The saturation field of the Kondo lattice model on the hexagonal close-packed lattice

Spin-½ electrons move on an infinite three-dimensional lattice with sites A and B in each cell. Each site i also has a localized spin ½, labelled i′. Each cell's bonds, with the far end's cell offset in brackets, are of two types:
  α: A–B, B–A(1,0,0), B–A(0,1,0), B–A(0,0,1), B–A(1,0,1), B–A(0,1,1)
  β: A–A(1,0,0), B–B(1,0,0), A–A(0,1,0), B–B(0,1,0), A–A(1,−1,0), B–B(1,−1,0)
Each site has twelve bonds.

  H = −Σ_bonds t T_ij + Σ_sites J_K S_i·S_i′,

with T_ij = Σ_σ (c†_iσ c_jσ + h.c.), n_i = n_i↑ + n_i↓ and S_i the spin at i. Here t = 1 and J_K = 6. There is n = 1 electron per site. A field adds −ω times the total Sᶻ. What is the least ω = ω_c at which the state with all spins up is a ground state?

Bounds are rounded outwards (lower ones down, upper ones up), and Lanczos's values of Δ up. Percentages come from the printed bounds.

A lower bound on ω_c. The polarized state cannot hop, and is an eigenstate of H with energy 1.5 per site. If one flipped spin changes H by Δ, a dilute gas of them wins for ω < −Δ. Apply 3 S⁻_A − S⁻_A′ − 3 S⁻_B + S⁻_B′, summed over the cells R with phase exp(ik·R) at k = (0, π, 0). Lanczos's recursion from this state has the diagonal elements −4.8, −41/30, −13697/2994, ≈−1.4753, ≈−4.4744 and squared couplings 34.56, 2495/36, ≈64.520, ≈61.626. Numbers marked ≈ are rounded from exact fractions, which the later steps use. Two vectors give Δ = −37/12 − √(10609/3600 + 34.56) ≤ −9.2076, and further ones −13.3317, −15.5151 and −16.6129.
A larger basis has every configuration, up to translation, that H reaches in a few steps from a flip within one site. With 116 of them, the lowest Δ is about −12.300 at k = (0, 0, 0), −11.608 at (0, 0, π/2), −9.654 at (0, 0, π), −15.253 at (0, π, 0), −14.867 at (0, π, π/2), −13.863 at (0, π, π) and −14.054 at (2π/3, 2π/3, 2π/3). At k = (0, π, 0) the proved bounds are:
steps | configurations | ω_c is at least
1 | 28 | 11.4097
2 | 116 | 15.2534
3 | 308 | 16.8489
4 | 648 | 17.6249
The flip can also fall apart. A hole at k = (0, π, 0) changes H by at most −5.5000, and a distant down electron at k = (0, 0, 0) by at most −13.5000, so ω_c ≥ 19, which is better.

An upper bound. Spread the terms of one cell of H − ωSᶻ − μ Σ n_i over equivalent places in a cluster operator h, or in several (I, II, …). The whole is then a positive sum of symmetric copies of these, so if all spins up is lowest in each, it is an exact ground state. The table has the least ω for which this was proved, with each type of term's total shared equally and with the shares optimized. In equal sharing, each of several clusters counts once for every symmetric copy that it has per cell. All sites are equivalent. Sites are named by position, so B100 is site B of cell (1,0,0).
row | sites | bonds | equal weights | optimized | excess over 19 | seconds
(a) | A000 B000; A000 A010 | 1α; 1β | 27.187 | 27.187 | 43% | 0.1
(b) | A000 B000 A010 | 2α 1β | 24.461 | 21.912 | 15% | 0.1
(c) | A000 B000 A010 A100 | 3α 3β | 19.143 | 19.143 | 0.75% | 0.4

Row (a), with sites numbered from 1 as listed, has bonds α 12 in I and β 12 in II. At ω = 27.19 and μ = 0, take
  h on I = −6 T_12 + 6(S_1·S_1′ + S_2·S_2′)/2 − 27.19(Sᶻ_1 + Sᶻ_2)/2 − 27.19(Sᶻ_1′ + Sᶻ_2′)/2.
  h on II = −6 T_12 + 6(S_1·S_1′ + S_2·S_2′)/2 − 27.19(Sᶻ_1 + Sᶻ_2)/2 − 27.19(Sᶻ_1′ + Sᶻ_2′)/2.
All spins up has −25.69 and −25.69. With Sᶻ lower by ½, 1, 3/2, … the lowest levels exceed that by about 0.05, 0.002, 11.27, 13.32, 24.86, 27.19, 40.83, 54.38 on I; 0.05, 0.002, 11.27, 13.32, 24.86, 27.19, 40.83, 54.38 on II. So ω_c ≤ 27.19. The table's 27.187 has a separate certificate, not shown, with less rounded coefficients.

Row (b) has bonds α 12 23, β 13. At ω = 21.92 and μ = −2.548, take
  h = −6(T_12 + T_23)/2 − 6 T_13 + 7.937(S_1·S_1′ + S_3·S_3′)/2 + 4.063 S_2·S_2′ + 2.897(n_1 + n_3)/2 + 2.199 n_2 − 34.193(Sᶻ_1 + Sᶻ_3)/2 − 9.647 Sᶻ_2 − 28.858(Sᶻ_1′ + Sᶻ_3′)/2 − 14.982 Sᶻ_2′.
All spins up has −35.744. The levels exceed that by about 0.005, 0.006, 0.01, 8.33, 13.88, 22.28, 28.14, 37.48, 43.88, 54.99, 70.69, 87.68. So ω_c ≤ 21.92. The table's 21.912 has a separate certificate.

Row (c) has bonds α 12 23 24, β 13 14 34. At ω = 19.15 and μ = −3.931, take
  h = −6(T_12 + T_23 + T_24)/3 − 6(T_13 + T_14 + T_34)/3 + 9(S_1·S_1′ + S_3·S_3′ + S_4·S_4′)/3 + 3 S_2·S_2′ + 5.896(n_1 + n_3 + n_4)/3 + 1.966 n_2 − 28.725(Sᶻ_1 + Sᶻ_3 + Sᶻ_4)/3 − 9.575 Sᶻ_2 − 28.725(Sᶻ_1′ + Sᶻ_3′ + Sᶻ_4′)/3 − 9.575 Sᶻ_2′.
All spins up has −27.438. The levels exceed that by about 0.003, 0.003, 0.007, 0.01, 6.81, 9.34, 15.59, 18.81, 25.17, 28.49, 35.54, 38.31, 47.88, 57.45, 67.03, 76.60. So ω_c ≤ 19.15. The table's 19.143 has a separate certificate.

Result: 19 ≤ ω_c ≤ 19.143. So no larger complex can lie more than 0.143 per flip below the best of the trial states. The upper bound comes from the separate certificate for row (c).